Partition function of an Ising spin glass on a wheel of 9 spokes

Spins σ = ±1 on sites a to j have H = −ΣJσσ′ over 18 bonds.
J = 1: ac, ag, ah, ai, aj, bj, de, ef
J = −1: ad, gh, ij
J = 2: af, bc, cd
J = −2: ab, ae, fg, hi
Bound ln Z at kT = 3.

Bounds are rounded outwards (lower ones down, upper ones up), and the gaps between them come from the printed numbers.

As a trial state, keep only the tree ab, ae, bc, bj, cd, fg, gh, hi, ij. Correlations multiply along it, with t₁ = tanh(1/3) = 0.3215 and t₂ = tanh(2/3) = 0.5828, so the other bonds' J⟨σσ⟩ are: ac via b, −t₂²; ad via bc, t₂³; af via bjihg, −2t₁³t₂³; ag via bjih, t₁³t₂²; ah via bji, −t₁²t₂²; ai via bj, t₁²t₂; aj via b, −t₁t₂; de via cba, t₂⁴; ef via abjihg, t₁³t₂⁴. Gibbs–Bogoliubov adds (−t₁t₂ − t₂² + t₁²t₂ + t₂³ − t₁²t₂² + t₂⁴ + t₁³t₂² − 2t₁³t₂³ + t₁³t₂⁴)/T to 10 ln 2 + 6 ln cosh(2/3) + 3 ln cosh(1/3), so ln Z ≥ 8.277. Retuning the tree's correlations gives 8.302, with bj moving most, to 0.17.

If a random tree contains each bond with probability ρ, then H is the mean of tree models with couplings J/ρ, and convexity bounds ln Z from above. With the two trees
ab, ac, af, ah, ai, cd, de, fg, ij
ad, ae, ag, aj, bc, bj, ef, gh, hi
equally likely, ln Z ≤ 10 ln 2 + (7/2) ln cosh(4/3) + (11/2) ln cosh(2/3) ≤ 10.549. Weighting all spanning trees by Π|J| makes ρ = |J| times the effective resistance: it runs from about 0.33 on ac to about 0.71 on hi. The unrounded values give 10.403.

Any n sites can hold Σρ ≤ n − 1, and within that limit the best ρ evens out |J|/ρ. Taking the densest part each time, and then contracting it, gives the bonds among a, b, c, d, e, f, g, with Σ|J| = 17 for six tree bonds; then the rest, with Σ|J| = 8 for three tree bonds. So ln Z ≤ 10 ln 2 + 6 ln cosh(17/18) + 3 ln cosh(8/9) ≤ 10.340, whatever the signs.

Splitting Z by the relative signs of some spins merges them into one, which feels the sum of their fields. Each line bounds one branch's ln Z with its own best ρ, after any constant ΣJσσ′/T among the merged spins.
a = f: field −2b + c − d − e − g + h + i + j; 2/3 + 9 ln 2 + 3 ln cosh(8/9) + 3 ln cosh(7/9) + 2 ln cosh(2/3) ≤ 9.2041
a = −f: field −2b + c − d − 3e + 3g + h + i + j; −2/3 + 9 ln 2 + 5 ln cosh(1) + 3 ln cosh(8/9) ≤ 8.7963
a = f = b: field 3c − d − e − g + h + i + 2j; 8 ln 2 + 2 ln cosh(1) + 3 ln cosh(7/9) + 2 ln cosh(2/3) ≤ 7.6562
a = f = −b: field −c − d − e − g + h + i; 4/3 + 8 ln 2 + 6 ln cosh(2/3) + ln cosh(1/3) ≤ 8.1780
a = −f = b: field 3c − d − 3e + 3g + h + i + 2j; −4/3 + 8 ln 2 + 3 ln cosh(10/9) + ln cosh(1) + 3 ln cosh(8/9) ≤ 7.2639
a = −f = −b: field −c − d − 3e + 3g + h + i; 8 ln 2 + 2 ln cosh(1) + 4 ln cosh(5/6) + ln cosh(1/3) ≤ 7.7201
The table sums Z over these branches and those of further splits, giving each its own retuned tree for the lower bound. The spins are picked greedily for the upper bound, in an untimed search. Gaps are relative to ln Z − 10 ln 2, which by enumeration is 1.656.
spins merged | ln Z ≥ | ln Z ≤ | gap | time
af | 8.400 | 9.714 | 79% | 0.1 s
afb | 8.488 | 9.144 | 40% | 0.1 s
afbh | 8.525 | 8.849 | 20% | 0.3 s
afbhd | 8.580 | 8.631 | 3.1% | 0.2 s
afbhdi | 8.586 | 8.587 | 0.060% | 0.07 s

Of nine rings of 3 bonds, abc, abj, acd, aef, afg, agh, ahi and aij are frustrated; of nine rings of 4 bonds, acde and adef are frustrated. Enumeration gives the levels −15 (×4), −13 (×12), −11 (×20), −9 (×38), … and ln Z = 8.587. Bethe's choice ρ = 1 gives 8.984, which the bounds already show to be too high. At other temperatures, without branching, ln Z is bounded as follows.
T | tree ≥ | exact | reweighted ≤
12 | 7.02 | 7.06 | 7.18
6 | 7.30 | 7.40 | 7.87
3/2 | 12.06 | 12.30 | 17.59
3/4 | 21.53 | 21.60 | 34.04